Temple and Lehmann bounds for a rounded exponential well in the s wave

In the continuum in three dimensions, H = −∇² + V(r) (ħ = 1, mass ½), with V(r) = −4(1 + r)e^(−r). Bound the lowest level E with ℓ = 0, using N-term polynomials in r times r e^(−0.9r) or in r² times r e^(−0.3r²) as reduced radial functions. Errors are relative to the binding energy.

Bounds are rounded outwards (lower ones down, upper ones up), and Temple's parameter ρ is rounded down. Errors and the gap come from the printed numbers.

Temple's bound, E ≥ ⟨H⟩ − σ²/(ρ − ⟨H⟩) with σ² = ⟨H²⟩ − ⟨H⟩², follows from (H − E)(H − ρ) ≥ 0. It needs a ρ above ⟨H⟩ and no higher than the rest of this sector's spectrum. Interval arithmetic shows V ≥ −0.0205 − 0.010051/sinh²(0.46r) − 3.62659124 sech²(0.46r). That Pöschl–Teller potential, a constant plus α²s(s − 1)/sinh²(αr) − α²b(b + 1) sech²(αr) with α = 0.46, s = 0.95 and b = 3.67, adds −α²(b − s − 2n)² to that constant for n nodes. It therefore has its second level at −0.0205 − (0.46·0.72)² ≈ −0.130, so take ρ = −0.14. For reference, node counting gives −1.4798322 < E < −1.4798321. The tables give the N-term Ritz upper bound, that state's variance and Temple bound, and Lehmann's lower bound. Brackets give errors from the middle of the node count's interval.

For u = r e^(−0.9r), Hu/u = 1.8/r − 0.81 − 4e^(−r) − 4r e^(−r). ⟨1/r⟩ = 0.9, ⟨e^(−r)⟩ = 729/2744 ≈ 0.265671 and ⟨r e^(−r)⟩ = 10935/38416 ≈ 0.284647, so ⟨H⟩ ≈ −1.39127. The square is 3.24/r² − 2.916/r + 0.6561 − 14.4e^(−r)/r − 7.92e^(−r) + 6.48r e^(−r) + 16e^(−2r) + 32r e^(−2r) + 16r²e^(−2r), so ⟨H²⟩ ≈ 5.2488 − 2.6244 + 0.6561 − 5.3559 − 2.1041 + 1.8445 + 1.7005 + 2.6851 + 1.4132 ≈ 3.464 and σ² ≈ 1.528. Temple subtracts 1.528/1.251 ≈ 1.221.
With u normalized and ru added, the matrices of 1, H and H² are S ≈ [[1, 1.66667], [1.66667, 3.7037]], H ≈ [[−1.39127, −2.31514], [−2.31514, −3.53112]] and G ≈ [[3.46378, 1.89942], [1.89942, 6.73457]]. From the unrounded entries, Ritz's equation is λ² + 1.04417λ − 0.482920 ≈ 0. Lehmann's bound, the best Temple bound in the span, is the root below ρ of det(G − ρH − λ(H − ρS)), here λ² − 19.6639λ − 31.7489 ≈ 0.
N | Ritz | its σ² | its Temple bound | Lehmann
1 | −1.391 (6.0%) | 1.53 | −2.62 (77%) | −2.62 (77%)
2 | −1.391 (6.0%) | 1.546 | −2.63 (78%) | −1.501 (1.4%)
3 | −1.451 (1.9%) | 0.283 | −1.67 (13%) | −1.499 (1.3%)
4 | −1.4761 (0.25%) | 0.0218 | −1.493 (0.89%) | −1.4883 (0.57%)
6 | −1.47894 (0.060%) | 0.0646 | −1.528 (3.3%) | −1.4850 (0.35%)
8 | −1.47966 (0.012%) | 0.00620 | −1.4843 (0.30%) | −1.48021 (0.026%)
At N = 8 (50 ms), the Ritz state's innermost 1% of probability carries 80% of σ², and its outermost 1% carries 3%.

For u = r e^(−0.3r²), Hu/u = 1.8 − 0.36r² − 4e^(−r) − 4r e^(−r). ⟨r²⟩ = 5/2 = 2.5, ⟨e^(−r)⟩ ≈ 0.27643054 and ⟨r e^(−r)⟩ ≈ 0.31292141, so ⟨H⟩ ≈ −1.4574078. The square is 3.24 − 1.296r² + 0.1296r⁴ − 14.4e^(−r) − 14.4r e^(−r) + 2.88r²e^(−r) + 2.88r³e^(−r) + 16e^(−2r) + 32r e^(−2r) + 16r²e^(−2r), so ⟨H²⟩ ≈ 3.24000000 − 3.24000000 + 1.35000000 − 3.98059974 − 4.50606826 + 1.23928849 + 1.97130510 + 1.61336636 + 2.89740999 + 1.61890757 ≈ 2.2036095 and σ² ≈ 0.079572. Temple subtracts 0.079572/1.3174 ≈ 0.06040.
Adding r²u gives S ≈ [[1, 2.5], [2.5, 10.4167]], H ≈ [[−1.45741, −3.70916], [−3.70916, −7.62965]] and G ≈ [[2.20361, 5.78249], [5.78249, 17.9473]]. From the unrounded entries, Ritz's equation is λ² + 1.02365λ − 0.633201 ≈ 0. Lehmann's is λ² + 0.248314λ − 1.91825 ≈ 0.
N | Ritz | its σ² | its Temple bound | Lehmann
1 | −1.457 (1.5%) | 0.0796 | −1.518 (2.6%) | −1.518 (2.6%)
2 | −1.4579 (1.5%) | 0.0821 | −1.521 (2.8%) | −1.515 (2.4%)
3 | −1.47858 (0.085%) | 0.00862 | −1.4851 (0.36%) | −1.4849 (0.34%)
4 | −1.47858 (0.085%) | 0.00871 | −1.4851 (0.36%) | −1.4835 (0.25%)
6 | −1.47970 (0.0089%) | 0.00141 | −1.48076 (0.063%) | −1.48051 (0.046%)
8 | −1.479811 (0.0014%) | 0.000332 | −1.48006 (0.015%) | −1.48002 (0.013%)
At N = 8 (1.3 s), the Ritz state's innermost 1% of probability carries 19% of σ², and its outermost 1% carries 16%. The node count's ρ = −0.11 would take Lehmann's bound to −1.48001 (0.012%).

With ρ = −0.14, the tables give at best −1.48002 ≤ E ≤ −1.479811, a gap of 0.014%.